Second-order perturbation theory made rigorous: a lower bound on the ⁵P energy of Sc¹⁷⁺

In Sc¹⁷⁺, N = 4 electrons move around a fixed nucleus of charge Z = 21. In atomic units their nonrelativistic Hamiltonian is H = Σ h_i + Σ 1/r_ij, with h = −½∇² − Z/r and the second sum over the 6 pairs. We bound E, the lowest energy with total spin S = 2, orbital angular momentum L = 1 and even parity, in the continuum and not just in a basis set. H conserves those and the z components of S and L, so we fix them all. States and levels of H always mean those of this sector. Working is shown rounded, but the final bounds have been verified in interval arithmetic from the exact integrals. Bounds on E are rounded outwards, and the windows between them come from the printed numbers. Some other working uses unrounded values, so its last digits may not match, and a number printed as zero may only be small.

Shells and pairs
The levels of h are −Z²/2n², which is −220.5 for the K shell (1s) and −55.125 for the L shell (2s and 2p). Call everything orthogonal to them external, or X. There h ≥ −Z²/18 = −24.50. All the spins are parallel, so the K shell holds at most one electron. The lowest occupation of the shells is KL³, with a one-electron energy of −(7/8)Z² = −385.875. Its only ⁵P term comes from the configuration 1s 2s 2p². Call it Φ. Here are the hydrogenic pair states ψ, with the mean number of pairs that Φ has in each. The last column is the squared norm of the part of ψ/r₁₂ in which both electrons are external.
pair | number | ⟨r₁₂⟩ | ⟨1/r₁₂⟩ | both external
1s2s ³S | 1 | 0.2982 | 3.947 | 0.436
1s2p ³P° | 2 | 0.2563 | 4.740 | 1.93
2s2p ³P° | 2 | 0.4241 | 2.789 | 0.702
2p² ³P | 1 | 0.3438 | 3.445 | 1.59

The upper bound
Summed over the pairs, the repulsion is 3.947 + 2·4.740 + 2·2.789 + 3.445 = 22.45, so the hydrogenic state has the energy −363.42. With Z − q in place of Z in its orbitals, it has −(7/8)(Z² − q²) + 1.069(Z − q). That is least at q = 0.611, and gives E ≤ −363.75. Hydrogenic orbitals with the separate charges 21 for 1s, 20.3 for 2s and 19.6 for 2p, made orthogonal in order of n, give E ≤ −364.01.

Floors under the other states
Bazley's inequality says that 1/r₁₂ ≥ Π(Π r₁₂ Π)⁻¹Π for any projector Π on pair states. For each pair we may choose Π according to where the other electrons are, since that commutes with everything that acts on the pair. Take Π to project on the KL or LL pair states, whichever makes the number of K electrons 1, and Π = 0 if neither does. The resulting Hamiltonian conserves the occupation of the shells. With one K electron, each pair within the K and L shells keeps a repulsion of 1/⟨r₁₂⟩. All other pairs keep nothing.

In KL²X, the K and L electrons must have spin 3/2. Of such terms, 1s 2s 2p ⁴P° keeps the least repulsion, 3.354 + 3.902 + 2.358 = 9.61. In the same way, each other occupation that occurs in the sector has a floor under its energy.
occupation | one-electron energy ≥ | lowest term | repulsion kept | floor
KL²X | −355.25 | 1s 2s 2p ⁴P° | 9.61 | −345.64
KLX² | −324.62 | 1s 2s ³S | 3.35 | −321.27
L³X | −189.88 | – | 0 | −189.88
L²X² | −159.25 | – | 0 | −159.25
Of the remaining occupations that symmetry doesn't rule out, KX³ has the lowest floor, −294.00.
Φ itself keeps a repulsion of 18.78, for an energy of −367.09. So far, then, E ≥ −367.10.

Treating Φ exactly
We needn't give up any repulsion in Φ. Let μ = ⟨Φ|H|Φ⟩ = −363.42, and let R = (H − μ)Φ be the residual. Divide the states orthogonal to Φ into parts, such that H is at least the operator that equals μ + g_c on part c, and let w_c be the squared norm of R in that part. For a state aΦ + Σ χ_c, completing the square in each χ_c gives
⟨H − μ + x⟩ ≥ x|a|² + Σ [2 Re(a⟨χ_c|R⟩) + (x + g_c)|χ_c|²] ≥ [x − Σ w_c/(x + g_c)]|a|².
So E ≥ μ − x whenever every x + g_c is positive and x ≥ Σ w_c/(x + g_c). This is the Feshbach–Schur, or Löwdin, bound. Each gap g_c is a floor less μ.

Since Φ is an eigenstate of Σ h_i, R is just the part of (Σ 1/r_ij)Φ that is orthogonal to Φ. Its weight in L²X² is 0.436 + 2·1.93 = 4.30. Its weight in KL²X can be estimated from the spherical mean Y(r) of the potential that an outer electron feels from the others. The external part of Y times its orbital has a squared norm of ⟨Y²⟩ less the part within K and L, which is 147.0 − 130.8 = 16.2 for 2s and 166.1 − 151.7 = 14.4 for 2p. That adds up to 45.0 over the outer electrons, and with exchange and the other moves it is 30.6. Its whole squared norm is the variance σ² = 38.7, and the lowest gap is g = 17.79. Temple's inequality would give x = σ²/g = 2.17. Our inequality with a single part needs x(x + 17.79) = 38.7, or x = 1.96. But not all of R lies at the lowest floor. With one part for each occupation, x = 1.67:
part | weight w | gap g | w/(x + g)
KL²X | 30.6 | 17.79 | 1.57
KLX² | 3.00 | 42.15 | 0.07
L³X | 0.738 | 173.5 | 0.00
L²X² | 4.30 | 204.2 | 0.02

Step 1
We can divide a part further by the hydrogenic shell n of its external electrons, counting the continuum as n = ∞. Beyond shell n, each has h ≥ −Z²/2(n + 1)². At each step we try separating the next shell wherever we can, as far as n = 4 for one external electron and n = 3 for two.

Fixing the angular momentum l of a lone external electron fixes the parity of the others and limits their L, which can rule out their lowest term. In each part of KL²X that isn't yet divided by l, we try separating the l with the most weight among those that would raise the floor.

The Hamiltonian H′ behind the floors discards D = H − H′ ≥ 0, whose mean in Φ is Δ = 22.45 − 18.78 = 3.67. With P = |Φ⟩⟨Φ|, our bound amounts to dropping (1 − P)D(1 − P). If we drop (1 − τP)D(1 − τP) instead, R is multiplied by τ, and Φ loses (1 − τ)²Δ. Writing s = Σ w_c/(x + g_c), the condition becomes x ≥ (1 − τ)²Δ + τ²s, which at the best τ is x ≥ sΔ/(s + Δ).

Of the five divisions that we try, we list the best two.
try | x falls by
separate n = 3 in KL²X | 0.34
separate l = 0 in KL²X | 0.02
use the discarded repulsion | 0.50
So we use the discarded repulsion. Then x = 1.17, with s = 1.71.

Step 2
try | x falls by
separate n = 3 in KL²X | 0.18
separate l = 0 in KL²X | 0.01
separate n = 3 in KLX² | 0.01
separate n = 3 in L³X | 0.00
separate n = 3 in L²X² | 0.00
So we separate n = 3 in KL²X. Then x = 0.98, with:
part | weight w | gap g | w/(x + g)
KL²X with n = 3 for X | 10.7 | 17.79 | 0.57
KL²X with n ≥ 4 for X | 19.9 | 28.51 | 0.67

Step 3
The floors don't need any repulsion in Φ. So where Π would put a pair's electron back in the L shell to make KL³, we can instead project on pairs with that electron in shell n = 3. The largest eigenvalue of r₁₂ is under 13.62/Z with a K partner and 16.81/Z with an L partner, so that shell's floor in KL²X rises by 21(1/13.62 + 2/16.81) = 4.04. But Φ then keeps no repulsion, so Δ grows to 22.45.

Of the six divisions that we try, we list the best three.
try | x falls by
separate l = 0 in KL²X with n = 3 for X | 0.00
separate n = 4 in KL²X | 0.04
separate n = 3 in KLX² | 0.01
let the n = 3 electron of KL²X feel the repulsion | −0.19
So we separate n = 4 in KL²X. Then x = 0.94, with:
part | weight w | gap g | w/(x + g)
KL²X with n = 4 for X | 3.01 | 28.51 | 0.10
KL²X with n ≥ 5 for X | 16.9 | 33.47 | 0.49

Step 4
Of the six divisions that we try, we list the best three.
try | x falls by
separate l = 0 in KL²X with n = 3 for X | 0.00
separate l = 0 in KL²X with n ≥ 5 for X | 0.00
separate n = 3 in KLX² | 0.01
let the n = 3 electron of KL²X feel the repulsion | −0.16
We keep a try only if it lowers x by at least 0.02, before rounding. Here none does, so we stop.

The proof
Take x = 0.94. The lowest gap of any state is 17.79, so every x + g_c is positive, and Σ w_c/(x + g_c) = 10.735/18.728 + 3.0102/29.447 + 16.873/34.408 + 2.9953/43.093 + 0.73758/174.49 + 4.3007/205.11 = 1.261. With Δ = 3.667, that makes sΔ/(s + Δ) = 0.938 ≤ x. So E ≥ μ − 0.94, with μ ≥ −363.43.

Result
−364.37 ≤ E ≤ −364.01. The window of 0.36 is 1.6% of the hydrogenic state's repulsion, where Bazley's inequality alone left 3.09.